Three spin-½ fermions in a double well, in one dimension

Three spin-½ fermions (ħ = m = 1) move in the continuum on the whole line, in the potential v(x) = −6/cosh²(x + 1.5) − 5.5/cosh²(x − 1.5). They have the softened dipolar repulsion w(r) = 2/(r² + 0.5625)^(3/2). E is the lowest doublet, and E′ the lowest quartet.

Bounds, including those on v and orbital energies, are rounded outwards (lower ones down, upper ones up). Gaps come from the printed numbers.

Cutting the line at ±7 with Neumann conditions can only lower E, and v ≥ −0.001 outside. With one, two or three particles out there, their repulsion dropped and the rest bounded as below, the energy is at least −8.655 − 0.001 = −8.656, −4.585 − 2 × 0.001 = −4.587 or −3 × 0.001 = −0.003. So a lower bound for |x| < 7 holds on the whole line, up to −8.656.

Inside the cuts, orbitals 1 to 6 have energies of at least −4.585, −4.167, −2.310, −1.769, −0.708, −0.132. Dropping w gives E ≥ −2 × 4.585 − 4.167 = −13.337.

A preliminary trial state gives E ≤ −10.57. Bazley's inequality w ≥ P[P(w + c)⁻¹P]⁻¹P − c holds for any projection P and shift c > 0. If P keeps the orbital products with energy under the cutoff −10.57 + 3c, all others stay at or above −10.57, and a finite matrix gives the bound. Projected singly, the pairs in the orbitals (1,1,2), even or odd under exchange, would trade means for harmonic means:
pair | number | ⟨w⟩ | 1/⟨1/(w + 0.5)⟩ − 0.5
(1,1) even | 1 | 2.930 | 2.120
(1,2) odd | 1.5 | 0.123 − 0.021 ≈ 0.102 | 0.089
(1,2) even | 0.5 | 0.123 + 0.021 ≈ 0.144 | 0.096
First order is about −13.337 + 2.930 + 1.5 × 0.102 + 0.5 × 0.144 ≈ −10.182. The cutoff −9.07 keeps 16 doublets and gives −10.881. The best trial state's main configurations in the first eight orbitals have these uncertified weights.
orbitals | energy | in that matrix's lowest state | in the best trial state
(1,1,2) | −2 × 4.585 − 4.167 = −13.337 | 0.9513 | 0.8629
(1,2,5) | −4.585 − 4.167 − 0.708 = −9.460 | 0.0215 | 0.0432
(2,3,3) | −4.167 − 2 × 2.310 = −8.787 | left out | 0.0214
(1,2,4) | −4.585 − 4.167 − 1.769 = −10.521 | 0.0110 | 0.0153
(1,2,2) | −4.585 − 2 × 4.167 = −12.919 | 0.0112 | 0.0152
(2,3,4) | −4.167 − 2.310 − 1.769 = −8.246 | left out | 0.0104
(1,2,6) | −4.585 − 4.167 − 0.132 = −8.884 | left out | 0.0055
all others | – | 0.0050 | 0.0261

Rayleigh–Ritz with walls at ±7 gives upper bounds, and gaps are relative to w's effect, 2.73.
c | cutoff | Neumann states | lower | upper | gap | time
0.5 | −9.07 | 16 | −10.89 | −10.35 | 20% | 30 ms
1 | −7.57 | 44 | −10.70 | −10.55 | 5.5% | 30 ms
2 | −4.57 | 157 | −10.632 | −10.591 | 1.5% | 50 ms
3 | −1.57 | 420 | −10.614 | −10.599 | 0.55% | 0.11 s
5 | 4.43 | 1437 | −10.6062 | −10.6032 | 0.11% | 0.99 s
So −10.6062 ≤ E ≤ −10.6032. Removing particles in turn (the least spin is lowest, by Lieb–Mattis) leaves two particles in [−8.65459, −8.65458], costing 1.94861 to 1.95162, then one particle in [−4.58490, −4.58489], costing 4.06968 to 4.06970.

The same method encloses the other state.
state | bound without w (inside the cuts) | main orbitals and weight | lower | upper | minus E
lowest quartet | −11.062 | (1,2,3), 96% | −9.7509 | −9.7495 | [0.8523, 0.8567]

Other repulsions give:
w | E | E′ − E
0.2/(r² + 0.5625)^(3/2) | [−13.0252, −13.0237] | [2.10824, 2.10991]
0.5/(r² + 0.5625)^(3/2) | [−12.5741, −12.5681] | [1.86346, 1.87031]
1/(r² + 0.5625)^(3/2) | [−11.863, −11.849] | [1.4798, 1.4962]
3/(r² + 0.5625)^(3/2) | [−9.6425, −9.6378] | [0.4238, 0.4485]